Lower bounds from smaller clusters, for charges (+2, −1, −1, −1, +1) of masses (10, 5, 3, 2, 1)

Five point charges move in continuous three-dimensional space, with H = Σ pᵢ²/2mᵢ + Σᵢ<ⱼ qᵢqⱼ/rᵢⱼ and ħ = 1. Particles 1 to 5 have charges +2, −1, −1, −1, +1 and masses 10, 5, 3, 2, 1. E is the bottom of the spectrum, at zero total momentum. Labels such as 12 name groups of particles. Bound E by splitting H.

Bounds are rounded outwards (lower ones down, upper ones up). Gaps, and percentages of them, come from the printed numbers.

If H is split into pieces, E is at least the sum of their ground energies. An attraction −g/r with kinetic energy νk²/2, where the momentum k is conjugate to the separation, has the ground energy −g²/(2ν). An isolated pair has ν = 1/mᵢ + 1/mⱼ:
attracting pairs | g | ν | energy alone
12 | 2 | 0.3 | −20/3
13 | 2 | 13/30 | −60/13
14 | 2 | 0.6 | −10/3
25 | 1 | 1.2 | −5/12
35 | 1 | 4/3 | −0.375
45 | 1 | 1.5 | −1/3

Drop the repulsions (15, 23, 24, 34) and divide each particle's kinetic energy equally among its attractions. Rounded down, the pairs get ν₁₂ = 2/15; ν₁₃ = 0.2; ν₁₄ = 0.2833; ν₂₅ = 13/30; ν₃₅ = 0.5; ν₄₅ = 7/12, so E ≥ −½[4/(2/15) + 4/0.2 + 4/0.2833 + 1/(13/30) + 1/0.5 + 1/(7/12)] ≥ −35.071. Better, particle 1 gives all to 12; 2 gives all to 12; 3 gives all to 13; 4 gives all to 14; 5 gives 1/3 to 25, 1/3 to 35 and 1/3 to 45. Then ν₁₂ = 0.3; ν₁₃ = ν₂₅ = ν₃₅ = ν₄₅ = 1/3; ν₁₄ = 0.5, and E ≥ −½[4/0.3 + 4/(1/3) + 4/0.5 + 3 × 1/(1/3)] ≥ −21.167.

At zero total momentum p₁ can be eliminated, and any combination Σcₙpₙ with cⱼ − cᵢ = 1 (and c₁ = 0) is conjugate to the separation of i and j. A semidefinite program picks
k₁₂ = p₂ + 0.2p₃ + 0.22p₄ + 0.35p₅, ν₁₂ = 0.29
k₁₃ = 0.1p₂ + p₃ + 0.13p₄ + 0.26p₅, ν₁₃ = 0.406
k₁₄ = 0.06p₂ + 0.07p₃ + p₄ + 0.21p₅, ν₁₄ = 0.544
k₂₅ = −0.07p₂ + 0.03p₃ + 0.05p₄ + 0.93p₅, ν₂₅ = 0.449
k₃₅ = 0.01p₂ − 0.14p₃ + 0.05p₄ + 0.86p₅, ν₃₅ = 0.463
k₄₅ = 0.01p₂ + 0.02p₃ − 0.25p₄ + 0.75p₅, ν₄₅ = 0.488
To three decimals, Σνk² is 0.298p₂² + 0.43p₃² + 0.598p₄² + 1.092p₅² + 0.199p₂·p₃ + 0.198p₂·p₄ + 0.195p₂·p₅ + 0.197p₃·p₄ + 0.196p₃·p₅ + 0.199p₄·p₅, and twice the kinetic energy is 0.3p₂² + 0.433p₃² + 0.6p₄² + 1.1p₅² + 0.2p₂·p₃ + 0.2p₂·p₄ + 0.2p₂·p₅ + 0.2p₃·p₄ + 0.2p₃·p₅ + 0.2p₄·p₅. Unrounded, the latter minus the former is positive semidefinite. So E ≥ −½[4/0.29 + 4/0.406 + 4/0.544 + 1/0.449 + 1/0.463 + 1/0.488] ≥ −18.718.

A triple can also keep part of a repulsion. Each takes a positive part of the kinetic form, which fixes its three ν (rounded here, with their shares of the isolated values; the rest of each is spent in triples that lack that pair). Its energy is at least inf (hφ)/φ for its Hamiltonian h and any φ > 0 (Barta). Here log φ is a polynomial of 255 terms in compactified distances, and Bernstein expansions verify the infimum. With optimized shares:
123: potential −0.84/r₁₂ − 1.08/r₁₃ + 1/r₂₃, with ν₁₂ = 0.1178 (39%), ν₁₃ = 0.1893 (44%), ν₂₃ = 0.1452 (27%). Its pair 13 alone would have −3.081, and the triple is above −3.1517.
124: potential −0.7/r₁₂ − 1.06/r₁₄ + 1/r₂₄, with ν₁₂ = 0.1080 (36%), ν₁₄ = 0.2449 (41%), ν₂₄ = 0.1811 (26%). Its pair 14 alone would have −2.294, and the triple is above −2.3135.
134: potential −0.6/r₁₃ − 0.72/r₁₄ + 0.73/r₃₄, with ν₁₃ = 0.1536 (35%), ν₁₄ = 0.2212 (37%), ν₃₄ = 0.1736 (21%). Its pair 13 alone would have −1.172, and the triple is above −1.1855.
125: potential −0.46/r₁₂ − 1/r₂₅ + 0.98/r₁₅, with ν₁₂ = 0.07390 (25%), ν₂₅ = 0.34811 (29%), ν₁₅ = 0.12297 (11%). Its pair 25 alone would have −1.436, and the triple is above −1.4477.
135: potential −0.32/r₁₃ − 0.69/r₃₅ + 0.68/r₁₅, with ν₁₃ = 0.08922 (21%), ν₃₅ = 0.41209 (31%), ν₁₅ = 0.12130 (11%). Its pair 35 alone would have −0.5777, and the triple is above −0.5879.
145: potential −0.22/r₁₄ − 0.53/r₄₅ + 0.34/r₁₅, with ν₁₄ = 0.1247 (21%), ν₄₅ = 0.5012 (33%), ν₁₅ = 0.1546 (14%). Its pair 45 alone would have −0.2802, and the triple is above −0.2828.
345: potential −0.31/r₃₅ − 0.47/r₄₅ + 0.27/r₃₄, with ν₃₅ = 0.4747 (36%), ν₄₅ = 0.5847 (39%), ν₃₄ = 0.0057 (0.68%). Its pair 45 alone would have −0.1889, and the triple is above −0.2268.
No attraction goes to 235 or 245. So E ≥ −3.1517 − 2.3135 − 1.1855 − 1.4477 − 0.5879 − 0.2828 − 0.2268 ≥ −9.196.

From above, 300 correlated Gaussians give E ≤ −8.673, in ball arithmetic. Relative to that energy:
pieces | E ≥ | gap | seconds
pairs, equal shares | −35.071 | 304% | –
pairs, tuned shares | −21.167 | 144% | –
pairs, mixed momenta | −18.718 | 116% | 0.05
triples | −9.196 | 6.0% | 160
Thus −9.196 ≤ E ≤ −8.673, from the row for triples. Triples close 95% of the gap that pairs leave.

The rest is uncertified. The triples' own trial energies add up to −9.108, so up to about 17% of their gap comes from bounding them, and the rest from the splitting. With the repulsions dropped, the best triples would give about −18.4. In the Gaussian state the repulsion is 0.0161 (15), 2.55 (23), 0.00804 (24) and 0.00804 (34), or 26% of the pairs' gap of 10.045. Each triple's mean in that state exceeds its bound. The last column is the loss, relative to |E|, of the best splitting without that triple and its copies.
triple | mean | excess, over all copies | loss without it
123 | −2.9734 | 0.1783 | 32%
124 | −2.2293 | 0.0842 | 18%
134 | −1.1139 | 0.0716 | 7.7%
125 | −1.3949 | 0.0528 | 7.9%
135 | −0.5392 | 0.0487 | 4.0%
145 | −0.2399 | 0.0429 | 1.7%
345 | −0.1827 | 0.0441 | 1.7%

The relaxations' optimal ⟨1/r⟩, beside the Gaussian state's:
pairs | coupling | pairs' optimum | triples' optimum | Gaussians
12 | −2 | 6.90 | 5.8 | 6.22
13 | −2 | 4.93 | 3.0 | 3.39
14 | −2 | 3.68 | 1.2 | 0.00804
15 | +2 | dropped | 0.41 | 0.00804
23 | +1 | dropped | 1.8 | 2.55
24 | +1 | dropped | 0.80 | 0.00804
25 | −1 | 2.23 | 0.62 | 0.00804
34 | +1 | dropped | 0.52 | 0.00804
35 | −1 | 2.16 | 0.70 | 0.00803
45 | −1 | 2.05 | 0.80 | 0.667